Choosing operators to bound an ionization energy: one N–H σ bond and one lone pair of oxaziridine

Oxaziridine (CH₃NO, SMILES C1NO1). Bond lengths in Å: N–H6 1.02. We keep 4 electrons in 3 localized RHF/6-31G* orbitals, and freeze the other 20. Filled in the mean field: 1 = σ(N–H6), 2 = sp(N). Empty: 3 = σ*(N–H6).

Let a_p and b_p remove an up and a down electron from orbital p, and E_pq = a_p†a_q + b_p†b_q. Then H = Σ h_pq E_pq + ½ Σ (pq|rs) (E_pq E_rs − δ_qr E_ps) is defined by these rounded integrals, with h_pq = h_qp and (pq|rs) = (qp|rs) = (rs|pq). Any others are set to zero. That can drop small repulsion integrals, apart from their mean field, which we add to h. With that and the rounding, this H is only a model of the active space. Energies are in millihartree.
h11 = −2638, h22 = −2361, h33 = −1586, h12 = −200, h13 = −318, h23 = −46
(11|11) = 782, (11|22) = 517, (11|33) = 683, (22|22) = 773, (22|33) = 496, (33|33) = 660
(12|12) = 28, (13|13) = 171, (23|23) = 34
(11|12) = 18, (11|13) = 58, (11|23) = 40, (22|12) = 30, (22|13) = 141, (22|23) = −16, (33|12) = 9, (33|13) = 14, (33|23) = 32
(12|13) = 18, (12|23) = 22, (13|23) = −12

Let E₁ be the lowest energy of this finite-basis H for 4 electrons with total spin 0 (sector 1), and E₂ that for 3 electrons with total spin 1/2 (sector 2), in the same orbitals. To bound E₂ − E₁ we need both energies from both sides. ⟨H⟩ is linear in the moments γ_pq = ⟨E_pq⟩ and Γ(pq|rs) = ⟨E_pq E_rs⟩ − δ_qr γ_ps, the spin-free one- and two-electron reduced density matrices (RDMs). As H is real, we can take the state to be real, with γ_pq = γ_qp and Γ(pq|rs) = Γ(rs|pq) = Γ(qp|sr). Minimizing ⟨H⟩ over all values of the moments that meet a chosen set of necessary conditions is a semidefinite program, and gives a lower bound (the variational 2-RDM method, or bootstrap).

Our operators are the excitations E_pq, the triplet excitations M_pq = √6 b_p†a_q, the singlet pairs S_pq = b_q a_p + b_p a_q, the triplet pairs T_pq = √6 a_q a_p, the hole pairs S† and T†, and c_p = √2 a_p and c†. The square roots only clear fractions. Averaging a state over all directions of its spin leaves γ and Γ unchanged, so we always do so, for trial states too. Then γ and Γ determine the averages of our operators' products. Normal ordering gives
⟨E_pq†E_rs⟩ = δ_pr γ_qs + Γ(qp|rs)
⟨M_pq†M_rs⟩ = 3δ_pr γ_qs − Γ(qp|rs) − 2Γ(qs|rp)
⟨S_pq†S_rs⟩ = Γ(pr|qs) + Γ(ps|qr)
For holes, add 2δ_pq w_rs + 2δ_rs w_pq − δ_ps w_rq − δ_rq w_ps to each Γ(pq|rs), where w = δ − γ.

The N-representability conditions that we impose are:
- Sum rules, two for the number of electrons and one for the total spin: in sector 1, Σ γ_pp = 4, Σ_r Γ(pq|rr) = 3γ_pq and Σ_r Γ(pr|rq) = 0, and in sector 2, Σ γ_pp = 3, Σ_r Γ(pq|rr) = 2γ_pq and Σ Γ(pq|qp) = 0.
- Box bounds: 0 ≤ γ_pp ≤ 2, 0 ≤ Γ(pp|qq) ≤ 4, and any other γ is within ±1 and Γ within ±2.
- ⟨A†A⟩ ≥ 0 for each single operator A above.
- The square O†O has ⟨O†O⟩ ≥ 0 for every real combination O of the operators in a chosen basis, so that their moment matrix ⟨A†B⟩ is positive semidefinite. It has a block for each type of operator, and the constant 1 counts as type E. Complete blocks give the P (S, T), Q (S†, T†) and G (E, M) conditions. With only two holes, as in sector 1, Q alone would already be exact.

This H is small enough to diagonalize, so we do that first. To make a trial state for each sector, we take the main kets of its exact lowest state, and optimize and round their amplitudes. Each trial state, which we don't normalize, gives an upper bound. In its kets, pq creates the singlet pair a_p†b_q† + a_q†b_p†, pp creates a_p†b_p†, and a lone p creates a_p†.
ψ₁ = 200|11 22⟩ − 18|22 33⟩ − 4|11 33⟩ − 3|12 33⟩
Its energy is U₁ ≈ −6447.816, and its correlation energy, counted from its first ket, is 16.8. The orbitals hold 1.98, 2.00 and 0.02 electrons.

ψ₂ = 200|11 2⟩ − 83|22 1⟩ + 23|13 2⟩ − 13|33 2⟩ − 9|11 3⟩ − 4|22 3⟩ + 4|23 1⟩
Its energy is U₂ ≈ −5950.634, and its correlation energy, counted from the determinant of its most occupied natural orbitals, is 10.3. The orbitals hold 1.83, 1.14 and 0.03 electrons. We also solve each sector with complete blocks beforehand, and use those bounds and the exact energies to decide when to stop.

Each sector's gap is its U minus its lower bound, a gain is a rise of that bound, and the window on E₂ − E₁ is the sum of the two gaps. We use one basis for both sectors. We start with the operators that act only within orbitals {1, 3} or {2}:
Complete blocks: c, c†
Block E: all but E12, E21, E23 and E32
Block M: M11, M13, M22, M31, M33
Block S: all but S12 and S23
Block S†: all but S12† and S23†
Block T: T13
Block T†: T13†
The bounds are then −6996 and −6528.

At each step we look for single operators or groups of up to three that would rule out either sector's minimizer, and shortlist them by cheap estimates that use the trial states. We try each candidate by solving both sectors again, and keep the one that narrows the window most per operator. Those that we show or work through are picked afterwards: the winner, the best for each sector alone, and a sample that favours the better ones. We give each with the lowest eigenvalue that its block would have at each sector's minimizer. It can gain only where that is negative. Choices are made before rounding, and ties or very near ties are broken arbitrarily. Gains, losses and computed bounds follow from the rounded gaps, so a very small gain or loss shows as zero. Moments, matrix entries, weights and other diagnostics are each rounded from unrounded values, so they can disagree in the last digits, or show as zero when small. Numbers are computed in floating point unless they are called proved. Proved bounds are rounded outwards, and their differences come from the printed numbers. By the minimizer we mean the optimal moments, taken near their analytic centre if they aren't unique.

The dual solution is a certificate: it writes ⟨H⟩ as the bound plus nonnegative terms, such as weighted squares. A term's slack is its value in ψ, so the slacks add up to the gap and show where the bound, or ψ, falls short. In a tight certificate, an operator's square can therefore have a large weight only if the operator nearly annihilates ψ. A certificate's split into squares isn't unique, so squares that we quote in different places can come from different splits.

Step 1. The gaps are 548 and 577. We try 19 candidates, and show 6.
Sector 1. Terms with most slack, taking at most one from each block: 96(2 − Γ(22|23)) has 192; 49(2 + Γ(11|23)) has 98.
The minimizer in sector 1 has Γ(22|23) = 2 (0.00 in ψ₁; coefficient −32 in ⟨H⟩). For A = S22† and B = S23†,
⟨A†A⟩ = 4 − 4γ22 + 2Γ(22|22) = 0.00
⟨A†B⟩ = −2γ23 + 2Γ(22|23) = 4, ⟨B†B⟩ = 2 − γ22 − γ33 + Γ(22|33) + Γ(23|32) = 0
So O = A − B has ⟨O†O⟩ = −8.0, against less than 0.01 in ψ₁.
add | eigenvalue in sector 1 | in sector 2 | gain in sector 1 | in sector 2
E12 | −3.7 | −4.1 | 304 | 241
M21, M23, M32 | −18 | −18 | 548 | 552
M23 | −11 | −11 | 426 | 416
S23 | −5.9 | −6.6 | 388 | 365
S12† | −6.5 | −6.8 | 283 | 236
S23† | −6.9 | −6.5 | 444 | 361
We keep M23, which moves an electron from σ*(N–H6) to sp(N) and flips its spin. To see why M23 and M31 go together, note that M23|12 33⟩ = M31|11 22⟩. These kets have amplitudes −3 and 200 in ψ₁, so they cancel in M23 + 0.015 M31. Its square averages to 0.0024 in ψ₁, against 0.0037 for M23 alone. The new certificate in sector 1 has M23 in the square of M23 + 0.14 M22 + 0.1 M13 − 0.08 M11 + 0.04 M31, with weight 112, and its cross terms with M23 supply 35 of the coefficient 36 of Γ(12|31) in ⟨H⟩.

Step 2. The gaps are 122.2 and 161.3. We try 14 candidates, and show 8.
Sector 1. Terms with most slack: 36(2 + Γ(12|13)) has 72; 24(2 − Γ(11|12)) has 48.
The minimizer in sector 2 has Γ(13|32) = 2 (−0.01 in ψ₂; coefficient −24 in ⟨H⟩), γ11 = 1.85, γ12 = 0.33, γ22 = 1.06, Γ(13|31) = 0.01 and Γ(23|32) = −0.08. For O = E32 − 0.8 E31,
⟨O†O⟩ = [γ22 + Γ(23|32)] + 0.64[γ11 + Γ(13|31)] − 1.6[γ12 + Γ(13|32)] = 0.98 + 1.19 − 3.73 = −1.56, against 1.8 in ψ₂.
add | eigenvalue 1 | eigenvalue 2 | gain 1 | gain 2
E12 | −3.2 | −2.4 | 119.1 | 108.8
E21 | −3.4 | −2.2 | 120.8 | 103.2
E32 | −0.0039 | −1.2 | 1.3 | 14.3
M21 | −10 | −7.9 | 120.0 | 126.6
S23 | −2.5 | −3.3 | 71.6 | 91.6
S12† | −5.6 | −3.6 | 49.7 | 56.8
T12† | 0 | −0.66 | 0.0 | 12.1
T23† | 0 | −2.7 | 0.0 | 6.4
We keep M21, which moves an electron from σ(N–H6) to sp(N) and flips its spin. The operator M21 + 2.4 M11 puts an electron into the combination of orbitals φ2 + 2.4φ1 (where φ_p is orbital p), which already holds 1.98 electrons. So its square averages to only 0.29 in ψ₂, against 2.5 for M21 alone. The new certificate in sector 2 has M21 in the square of M23 + 0.49 M13 − 0.22 M33 − 0.19 M11 − 0.18 M21 + …, with weight 69, and its cross terms with M21 supply all of the coefficient 36 of Γ(12|13) in ⟨H⟩.

Step 3. The gaps are 2.180 and 34.7. We try 16 candidates, and show 10.
Sector 1. Slack in each block or other part of the certificate, leaving out any that rounds to zero: M 1.27, S† 0.49, c† 0.42.
Sector 1. Terms with most slack: the square of M23 − 0.77 M13 + 0.41 M11 + 0.27 M22 + … with weight 83 has 1.0; the square of S22† − 0.51 S13† + 0.31 S11† + 0.08 S33† with weight 154 has 0.5; the square of c2† + 0.47 c1† + … with weight 232 has 0.42.
Sector 2. Terms with most slack: the square of M23 − 0.98 M13 + 0.28 M22 + 0.24 M31 + … with weight 41 has 16; the square of c3 − 0.28 c2 + … with weight 45 has 6; the square of c1† + 0.41 c2† + 0.12 c3† with weight 352 has 5.
The minimizer in sector 2 has γ23 = 0.30 (−0.01 in ψ₂; coefficient −92 in ⟨H⟩). For A = M12, B = M13 and C = M22,
⟨A†A⟩ = 3γ22 − 2Γ(11|22) − Γ(12|21) = 0.28
⟨A†B⟩ = 3γ23 − 2Γ(11|23) − Γ(12|31) = 0.76, ⟨B†B⟩ = 3γ33 − 2Γ(11|33) − Γ(13|31) = 0.22
⟨A†C⟩ = −3Γ(12|22) = −1.23, ⟨B†C⟩ = −2Γ(12|23) − Γ(13|22) = 0.31, ⟨C†C⟩ = 3γ22 − 3Γ(22|22) = 2.78
So O = A − 0.8B + 0.4C has ⟨O†O⟩ = −1.5, against 0.06 in ψ₂.
add | eigenvalue 1 | eigenvalue 2 | gain 1 | gain 2
E12 | −0.000005 | −0.21 | 0.001 | 12.5
E23 | −0.000011 | −0.62 | 0.002 | 17.4
E23, E32 | −0.0078 | −0.69 | 1.639 | 20.7
E32 | −0.0039 | −0.15 | 1.289 | 7.5
M12 | −0.022 | −1.0 | 1.754 | 28.6
M32 | −0.024 | −0.35 | 2.111 | 9.9
S23 | −0.00034 | −0.87 | 0.019 | 17.4
S12† | −0.013 | −0.26 | 2.111 | 11.3
S12†, S23† | −0.013 | −0.44 | 2.116 | 26.3
T12, T23 | 0 | −0.019 | 0.000 | 0.0
We keep M12, which moves an electron from sp(N) to σ(N–H6) and flips its spin. The operator M12 + 0.4 M22 puts an electron into the combination of orbitals φ1 + 0.4φ2, which already holds 1.98 electrons. So its square averages to only 0.041 in ψ₂, against 0.47 for M12 alone. The new certificate in sector 2 has M12 in the square of M11 + 0.99 M33 − 0.73 M12 − 0.32 M22 + …, with weight 44, and its cross terms with M12 supply −192 of the coefficient −400 of γ12 in ⟨H⟩.

Step 4. The gaps are 0.426 and 6.06. We try 11 candidates, and show 7.
The minimizer in sector 2 has Γ(13|23) = 0.14 (−0.02 in ψ₂; coefficient −24 in ⟨H⟩), Γ(11|22) = 1.96, Γ(12|21) = −0.96, Γ(12|22) = 0.34, Γ(22|22) = 0.28, Γ(23|23) = −0.03 and Γ(33|33) = 0.02. For O = S33 − 0.6 S12 + 0.6 S22,
⟨O†O⟩ = 2Γ(33|33) + 0.36[Γ(11|22) + Γ(12|21)] + 0.72Γ(22|22) − 2.4Γ(13|23) + 2.4Γ(23|23) − 1.44Γ(12|22) = 0.04 + 0.36 + 0.20 − 0.34 − 0.07 − 0.49 = −0.30, against 0.13 in ψ₂.
add | eigenvalue 1 | eigenvalue 2 | gain 1 | gain 2
E32 | −0.00084 | −0.032 | 0.277 | 2.63
M32 | −0.0089 | −0.10 | 0.362 | 3.06
S12 | −0.0035 | −0.26 | 0.349 | 4.85
S23 | 0.0008 | −0.034 | 0.000 | 2.32
S12† | −0.0044 | −0.029 | 0.359 | 0.57
S23† | −0.00061 | −0.0070 | 0.037 | 0.22
T12 | 0.0064 | −0.00050 | 0.000 | 0.00
We keep S12, which takes a singlet pair from σ(N–H6) and sp(N). Note that S22|22 1⟩ = −2 S12|11 2⟩. These kets have amplitudes −83 and 200 in ψ₂, so they cancel in S22 − 0.83 S12. Its square averages to 0.10 in ψ₂, against 0.57 for S22 alone. The new certificate in sector 2 has S12 in the square of S22 − 0.87 S13 − 0.87 S12 + 0.29 S11 + …, with weight 38, and its cross terms with S12 supply 57 of the coefficient 80 of Γ(11|23) in ⟨H⟩.

Step 5. The gaps are 0.077 and 1.206. We try 16 candidates, and show 9.
Sector 1. Slack by part: M 0.045, S 0.020, S† 0.012.
Sector 1. Terms with most slack: the square of M11 + 0.44 M22 − 0.13 M13 − 0.09 M12 + … with weight 336 has 0.033; the square of S33 − 0.14 S13 + 0.09 S11 − 0.03 S12 + … with weight 176 has 0.020; the square of S11† − 0.25 S13† + 0.1 S22† + 0.1 S33† with weight 275 has 0.012.
The minimizer in sector 2 has Γ(22|23) = 0.030 (0.025 in ψ₂; coefficient −32 in ⟨H⟩) and Γ(12|23) = −0.124 (−0.115 in ψ₂; coefficient 44 in ⟨H⟩). For A = S22, B = S23, C = S12 and D = S11,
⟨A†A⟩ = 2Γ(22|22) = 0.571
⟨A†B⟩ = 2Γ(22|23) = 0.059, ⟨B†B⟩ = Γ(22|33) + Γ(23|32) = 0.012
⟨A†C⟩ = 2Γ(12|22) = 0.692, ⟨B†C⟩ = Γ(12|23) + Γ(13|22) = 0.046, ⟨C†C⟩ = Γ(11|22) + Γ(12|21) = 0.986
⟨A†D⟩ = 2Γ(12|12) = 0.001, ⟨B†D⟩ = 2Γ(12|13) = 0.007, ⟨C†D⟩ = 2Γ(11|12) = 0.703, ⟨D†D⟩ = 2Γ(11|11) = 3.33
So O = A − B − 0.8C + 0.2D has ⟨O†O⟩ = −0.032, against 0.0038 in ψ₂.
add | eigenvalue 1 | eigenvalue 2 | gain 1 | gain 2
E12, E21, E23 | −0.000001 | −0.0093 | 0.000 | 0.722
E12, E32 | −0.000007 | −0.0055 | 0.003 | 0.120
E21, E23 | 0 | −0.0074 | 0.000 | 0.408
E21, E23, E32 | −0.000008 | −0.010 | 0.003 | 0.722
E32 | −0.000003 | 0 | 0.001 | 0.000
M32 | −0.00064 | −0.0036 | 0.013 | 0.138
S23 | −0.000062 | −0.014 | 0.004 | 0.802
S23† | −0.00022 | −0.0073 | 0.006 | 0.664
T12†, T23† | 0 | −0.0084 | 0.000 | 0.167
We keep S23, which takes a singlet pair from sp(N) and σ*(N–H6). Since S23 takes an electron from the nearly empty σ*(N–H6), it nearly annihilates ψ₂, and its square averages to only 0.0085 there. The new certificate in sector 2 has S23 in the square of S22 − 0.97 S13 − 0.82 S12 − 0.81 S23 + …, with weight 37, and its cross terms with S23 supply 49 of the coefficient 282 of Γ(13|22) in ⟨H⟩.

With 5 operators added, the gaps are 0.073 and 0.404. We stop here, because little is left to gain in this way. Complete blocks would leave 0.064 and 0.029.

The sum-of-squares certificate for the conditions that we chose, rounded to rational numbers and verified in exact arithmetic, proves E₁ ≥ −6447.890. These are some of its main squares:
weight | operator | slack
340 | M11 + 0.41 M22 − 0.15 M13 − 0.09 M12 + … | 0.032
271 | S11† − 0.29 S13† + 0.09 S33† + … | 0.013
249 | S22† + 0.07 S13† + … | 0.0001
181 | S33 − 0.12 S13 + 0.09 S11 − 0.03 S12 + … | 0.018
Since M13 puts an electron into the nearly full σ(N–H6), it nearly annihilates ψ₁, and its square averages to only 0.050 there.

The sum-of-squares certificate for the conditions that we chose, rounded to rational numbers and verified in exact arithmetic, proves E₂ ≥ −5951.038. These are some of its main squares:
weight | operator | slack
431 | S13 − 0.31 S33 − 0.14 S11 + 0.07 S23 + … | 0.047
246 | M13 + 0.25 M23 − 0.23 M33 − 0.1 M11 + … | 0.052
54 | M11 + 0.41 M21 + 0.09 M31 − 0.05 M12 + … | 0.005
39 | S22 − 0.77 S12 − 0.76 S23 + 0.18 S11 + … | <0.0001
Note that S13|13 2⟩ = S11|11 2⟩ and S13|23 1⟩ = −0.5 S11|11 2⟩. In ψ₂, |13 2⟩, |23 1⟩ and |11 2⟩ have amplitudes 23, 4 and 200, so they cancel in S13 − 0.1 S11. Its square averages to 0.0018 in ψ₂, against 0.038 for S13 alone.

With the trial states, we have proved −6447.890 ≤ E₁ ≤ −6447.816 and −5951.038 ≤ E₂ ≤ −5950.633, and so 496.778 ≤ E₂ − E₁ ≤ 497.257. In particular, sector 1 is the lower. This holds for this rounded H, and is not a bound for the real molecule. Our earlier diagonalization gave E₂ − E₁ ≈ 497.236.